Choosing moments to bound the energy of a seven-site cluster with 15 bonds in the Hubbard model

The seven sites have one orbital each, and the 15 bonds are 1–2–3–4–5, 6–7, 1–4, 1–6, 1–7, 2–5, 2–6, 2–7, 3–6, 3–7, 4–6 and 4–7. The Hamiltonian is H = −t Σ hᵢⱼ + U Σ nᵢ↑nᵢ↓, where hᵢⱼ = Σσ (c†ᵢσ cⱼσ + h.c.) hops along a bond. Here t = 1 and U = 12, so energies are in units of t.

E₀ is the lowest energy of this finite lattice model with seven electrons. Which of 10 families of constraints raise a lower bound on it most?

Bounds are rounded outwards (lower ones down, upper ones up). Unless stated otherwise, gaps and percentages come from the printed numbers.

The one-electron levels are −4.509, −0.476, 0 (twice), 1, 1.495 and 2.491, so seven free electrons leave an open shell, with three in the two orbitals at 0, at a total of −9.97. With the interaction, the best determinant found gives E₀ ≤ −1.7616, and a Lanczos vector of spin 1/2 over 1225 determinants gives E₀ ≤ −2.1353. Their difference, 0.3737, serves as the correlation energy.

A ground state chosen with total Sᶻ = ½ makes the matrix ⟨A†B⟩ positive semidefinite for A, B in any list of operators, and has ⟨A†(Σnᵢ − 7)⟩ = ⟨A†(Sᶻ − ½)⟩ = 0, so the least ⟨H⟩ under these conditions is a lower bound. The first list has 1, cᵢσ, nᵢ, nᵢ↑nᵢ↓, cᵢ↑cᵢ↓, the spins Sᵢ and their adjoints. Averaging over the eight permutations of the sites that preserve H leaves 120 unknown moments, and the bound is −8.8328. No state has the optimal moments found. They make site 5 empty, single and double with probabilities p₀ = 0.000, p₁ = 1.000 and p₂ = 0.000, for which Cauchy–Schwarz limits √(⟨h₂₅⟩² + ⟨h₄₅⟩²) to √(8p₁)(√p₀ + √p₂) = 0.00, yet they have √(1.150² + 1.150²) = 1.63.

At site 1 the equations of motion are
  [c₁↑, H] = −c₂↑ − c₄↑ − c₆↑ − c₇↑ + 12n₁↓c₁↑,
  [n₁↓c₁↑, H] = 12n₁↓c₁↑ − (n₁↓c₂↑ − S⁻₁c₂↓ + c†₂↓c₁↑c₁↓) − (n₁↓c₄↑ − S⁻₁c₄↓ + c†₄↓c₁↑c₁↓) − (n₁↓c₆↑ − S⁻₁c₆↓ + c†₆↓c₁↑c₁↓) − (n₁↓c₇↑ − S⁻₁c₇↓ + c†₇↓c₁↑c₁↓).
They suggest some of these 10 candidates, each taken together with adjoints, spin-rotated images and i ↔ j:
- Hubbard operators: nᵢ↓cᵢ↑ on the 7 sites
- bond hops: c†ᵢσ cⱼσ′ on the 15 bonds
- bond pairs: cᵢσ cⱼσ′ on the 15 bonds
- spin-dressed electrons: Sᶻᵢcⱼ↑ + S⁻ᵢcⱼ↓ on the 15 bonds
- pair-dressed holes: c†ⱼ↓cᵢ↑cᵢ↓ on the 15 bonds
- electron triples: cᵢ↑cᵢ↓cⱼ↑ on the 15 bonds
- assisted hops: Σσ (nᵢ,−σ − ½)c†ᵢσ cⱼσ on the 15 bonds
- distant hops: c†ᵢσ cₖσ′ on the 6 pairs i, k two bonds apart
- distant pairs: cᵢσ cₖσ′ on the 6 pairs i, k two bonds apart
- three-site density matrices: ρ ⪰ 0 on the 29 connected triples

Each round tries every candidate left. The table gives the share of the remaining gap that it closes, and the best is kept. A row ends when its family is kept. We stop after six rounds. Figures for sets whose bounds aren't printed use unrounded values.

candidate | round 1 | round 2 | round 3 | round 4 | round 5 | round 6
Hubbard operators | 78%
bond hops | 76% | 20% | 9% | 5% | 5%
bond pairs | 58% | 0.3% | 0.2% | 3% | 2% | 3%
spin-dressed electrons | 0% | 80%
pair-dressed holes | 31% | 4% | 9% | 11%
electron triples | 0% | 6% | 2% | 0.2% | 1% | 1%
assisted hops | 58% | 21% | 0.4% | 5% | 3% | 10%
distant hops | 14% | 0% | 28% | 0.2% | 0.3% | 6%
distant pairs | 13% | 0% | 27% | 0% | 0% | 0%
three-site density matrices | 73% | 65% | 71%

round | added | moments | largest block | seconds for the kept set | E₀ ≥ | gap/correlation energy
1 | Hubbard operators | 168 | 11 | 0.08 | −3.6367 | 402%
2 | spin-dressed electrons | 462 | 17 | 0.3 | −2.4349 | 80%
3 | three-site density matrices | 1421 | 17 | 3.8 | −2.2219 | 23%
4 | pair-dressed holes | 1618 | 26 | 4.9 | −2.2120 | 21%
5 | bond hops | 1709 | 29 | 5.4 | −2.2083 | 20%
6 | assisted hops | 1928 | 47 | 7.4 | −2.2008 | 18%

The spin-dressed electrons work together with the Hubbard operators: they raise the bound by under 0.001 in round 1, but by 1.2018 in round 2. Once the Hubbard operators are in, the gain from bond hops falls from 5.113 to 0.294. Leaving one family out of the final set multiplies its gap by 3.1 (Hubbard operators), 2.5 (spin-dressed electrons), 3.5 (three-site density matrices), 1.09 (pair-dressed holes), 1.14 (bond hops) and 1.11 (assisted hops).

Here are some uncertified moments of the optima found, beside the symmetry-averaged trial state's. Spin correlations are left out where the energy needn't fix them yet.

moment | round 1 | round 2 | round 6 | trial state
⟨n₁⟩ | 1.002 | 0.992 | 0.994 | 0.994
⟨n₂⟩ | 0.998 | 0.999 | 0.999 | 0.999
⟨n₅⟩ | 0.995 | 0.997 | 1.001 | 1.002
⟨n₆⟩ | 1.002 | 1.010 | 1.007 | 1.006
⟨n₁↑n₁↓⟩ | 0.027 | 0.022 | 0.020 | 0.019
⟨n₂↑n₂↓⟩ | 0.033 | 0.029 | 0.027 | 0.026
⟨n₅↑n₅↓⟩ | 0.015 | 0.017 | 0.018 | 0.018
⟨n₆↑n₆↓⟩ | 0.032 | 0.029 | 0.024 | 0.023
⟨h₁₂⟩ | 0.401 | 0.325 | 0.282 | 0.271
⟨h₁₆⟩ | 0.401 | 0.337 | 0.302 | 0.289
⟨h₂₅⟩ | 0.444 | 0.461 | 0.433 | 0.409
⟨h₂₆⟩ | 0.390 | 0.242 | 0.223 | 0.220
⟨h₆₇⟩ | 0.373 | 0.036 | 0.030 | 0.013
⟨S₁·S₂⟩ | – | −0.271 | −0.236 | −0.233
⟨S₁·S₆⟩ | – | −0.249 | −0.235 | −0.239
⟨S₂·S₅⟩ | – | −0.478 | −0.424 | −0.417
⟨S₂·S₆⟩ | – | −0.126 | −0.122 | −0.135
⟨S₆·S₇⟩ | – | 0.184 | 0.201 | 0.231

With the multipliers checked in interval arithmetic, the families kept give −2.2008 ≤ E₀ ≤ −2.1353. For other values of U, here is the bracket with the first list and Hubbard operators, and the share of it that one more family closes.

U | −8 | −2 | 1 | 2 | 4 | 8 | 16
E₀ ≤ | −29.376 | −14.119 | −8.197 | −6.685 | −4.737 | −2.960 | −1.658
E₀ ≥ | −30.893 | −14.519 | −8.349 | −7.344 | −6.134 | −4.613 | −2.967
bond hops | 4% | 7% | 7% | 16% | 14% | 17% | 20%
bond pairs | 0% | 0% | 0% | 2% | 0% | 0.1% | 0.3%
spin-dressed electrons | 6% | 8% | 48% | 61% | 65% | 74% | 84%
pair-dressed holes | 13% | 17% | 10% | 9% | 5% | 4% | 4%
electron triples | 0% | 0% | 0% | 0% | 0% | 3% | 8%
assisted hops | 1% | 2% | 0% | 3% | 7% | 15% | 25%
distant hops | 2% | 3% | 3% | 2% | 0% | 0% | 0%
distant pairs | 0% | 0% | <0.1% | 0% | 0% | 0% | 0%
three-site density matrices | 46% | 58% | 64% | 65% | 56% | 60% | 67%